Where are the electrons of U⁹⁺?

The uranium ion U⁹⁺ has 83 electrons and a fixed nucleus, with H = Σᵢ(−½∇ᵢ² − 92/rᵢ) + W (continuum, nonrelativistic, atomic units), where W sums 1/rᵢⱼ over 3403 pairs. Let n count the electrons within R of the nucleus. Bound ⟨n⟩ in an exact ground state, of energy E, for R = 0.022, 0.074, 0.2, 0.56 and 2 bohr.

Bounds are rounded outwards (lower ones down, upper ones up). The gap and percentages come from the printed numbers.

The Hartree–Fock determinant [Xe] 4f¹⁴ 5d¹⁰ 6s² 6p³ ⁴S° gives E ≤ −25645. So for any number t, a lower bound L on H + tn gives, in the ground state, t⟨n⟩ ≥ L − E ≥ L + 25645. Smearing the 83 electrons to Gaussians of width s lowers their repulsion, and their difference from a screening charge (charges q shaped like exp(−r²/a²)) has a positive Coulomb energy. Dropping that square gives Onsager's inequality W ≥ Σᵢu(rᵢ) − D, with u(r) = maxₛ[Σq erf(r/√(a² + s²))/r − 1/(√(2π)s)] and D = ΣΣqq′/√(π(a² + a′²)). That leaves independent electrons, whose lowest levels we add up. At t = 0, (q, a) = (3.5, 0.022), (14.5, 0.081), (35.2, 0.25), (29.1, 0.7) gives D ≤ 9539.97 (the unrounded sum of self-energies near 222, 1036, 1977, 483 and cross terms near 682, 554, 164, 2192, 676, 1555). At a few radii, with one term for each Gaussian and the smeared electron's self-energy last, adding the terms as rounded:

r | best s | u(r) | screened charge 92 − ru
0.01 | 0.012 | 150 + 199 + 159 + 47 − 33 = 522 | 86.8
0.03 | 0.017 | 102 + 189 + 158 + 47 − 23 = 473 | 77.8
0.1 | 0.035 | 35.0 + 129.2 + 149.5 + 46.5 − 11.4 = 348.8 | 57.1
0.3 | 0.083 | 11.7 + 48.3 + 104.7 + 43.9 − 4.8 = 203.8 | 30.9
1 | 0.30 | 3.50 + 14.50 + 35.19 + 27.26 − 1.33 = 79.12 | 12.9
3 | 1.2 | 1.17 + 4.83 + 11.73 + 9.68 − 0.33 = 27.08 | 10.8

Lower bounds on the filled levels of −½∇² − 92/r + u are 1s² −3726.71, 2s² −655.44, 2p⁶ −636.16, 3s² −170.66, 3p⁶ −160.81, 3d¹⁰ −141.91, 4s² −47.32, 4p⁶ −42.68, 4d¹⁰ −33.89, 4f¹⁴ −21.71, 5s² −14.22, 5p⁶ −12.37, 5d¹⁰ −9.09, 6s² −5.79, 5f³ −5.23, so E ≥ −16520.93 − 9539.97 ≥ −26061. That gap, 416 or 1.6% of the upper bound's size, gets divided by t, so t can't be small, while a large t distorts the atom.

The term tn is a barrier of radius R for t > 0, which bounds the count from below, and a well for t < 0, which bounds it from above. The screening is refitted each time. The table has the best t tried from a round series, and, if that gives information, a smaller and a larger one.

R | t | L | count
0.022 | 1000 | −24146 | ≥ 1.4
0.022 | 2000 | −22462 | ≥ 1.5
0.022 | 5000 | −19237 | ≥ 1.2
0.022 | −700 | −27550 | ≤ 2.8
0.022 | −1500 | −29425 | ≤ 2.6
0.022 | −3000 | −33630 | ≤ 2.7
0.074 | 150 | −24617 | ≥ 6.8
0.074 | 300 | −23296 | ≥ 7.8
0.074 | 700 | −20502 | ≥ 7.3
0.074 | −150 | −27639 | ≤ 13.3
0.074 | −300 | −29371 | ≤ 12.5
0.074 | −700 | −34885 | ≤ 13.2
0.2 | 70 | −24144 | ≥ 21.4
0.2 | 150 | −22214 | ≥ 22.8
0.2 | 300 | −19749 | ≥ 19.6
0.2 | −50 | −27570 | ≤ 38.5
0.2 | −100 | −29238 | ≤ 36.0
0.2 | −200 | −33077 | ≤ 37.2
0.56 | 20 | −24882 | ≥ 38.1
0.56 | 50 | −23358 | ≥ 45.7
0.56 | 100 | −21530 | ≥ 41.1
0.56 | −20 | −27316 | ≤ 83.6 (no information)
0.56 | −50 | −29416 | ≤ 75.5
0.56 | −100 | −33360 | ≤ 77.2
2 | 20 | −24573 | ≥ 53.6
2 | 50 | −22778 | ≥ 57.3
2 | 100 | −20470 | ≥ 51.7
2 | −700 | −84159 | ≤ 83.6 (no information)

For the barrier of height 50 and radius 0.56, (q, a) = (3, 0.021), (12.3, 0.071), (20.4, 0.19), (46.4, 0.76) gives D ≤ 7758.20 and, per electron, the lower bounds 1s² −3716.69, 2s² −643.96, 2p⁶ −624.76, 3s² −155.65, 3p⁶ −146.27, 3d¹⁰ −128.44, 4s² −25.25, 4p⁶ −21.52, 4d¹⁰ −15.21, 5s² −14.21, 5p⁶ −12.02, 4f¹⁴ −8.57, 5d¹⁰ −7.60, 6s² −5.88, 6p³ −5.25, so H + tn ≥ −15598.93 − 7758.20 ≥ −23358. Hence ⟨n⟩ ≥ (−23358 + 25645)/50 ≥ 45.7. Keeping the screening of t = 0 would give only 37.0.

For the well of depth 50 and radius 0.56, (q, a) = (2.1, 0.017), (7.7, 0.054), (17.4, 0.13), (55.6, 0.36) gives D ≤ 11151.80 and, per electron, the lower bounds 1s² −3745.95, 2s² −676.27, 2p⁶ −656.72, 3s² −195.10, 3p⁶ −184.98, 3d¹⁰ −165.32, 4s² −76.92, 4p⁶ −72.12, 4d¹⁰ −62.96, 4f¹⁴ −50.16, 5s² −22.56, 5p⁶ −20.29, 5d¹⁰ −16.46, 5g⁵ −15.21, so H + tn ≥ −18263.95 − 11151.80 ≥ −29416. Hence ⟨n⟩ ≤ (−29416 + 25645)/(−50) ≤ 75.5. Keeping the screening of t = 0 would give only 78.1.

Taking the best rows, and that the count lies between 0 and 83:

R | subshells with ⟨r⟩ < R | determinant's count | certified count | enclosed charge 92 − ⟨n⟩
0.022 | 1s | 2.0 | 1.5 to 2.6 | 89.4 to 90.5
0.074 | 1s 2s 2p | 10.0 | 7.8 to 12.5 | 79.5 to 84.2
0.2 | 1s 2s 2p 3s 3p 3d | 28.5 | 22.8 to 36.0 | 56.0 to 69.2
0.56 | 1s 2s 2p 3s 3p 3d 4s 4p 4d 4f | 60.2 | 45.7 to 75.5 | 16.5 to 46.3
2 | 1s 2s 2p 3s 3p 3d 4s 4p 4d 4f 5s 5p 5d 6s 6p | 82.1 | 57.3 to 83.0 | 9.0 to 34.7

The intervals span 55%, 47%, 46%, 50% and 31% of the determinant's counts. On average at most 25.7 electrons lie beyond 2 bohr.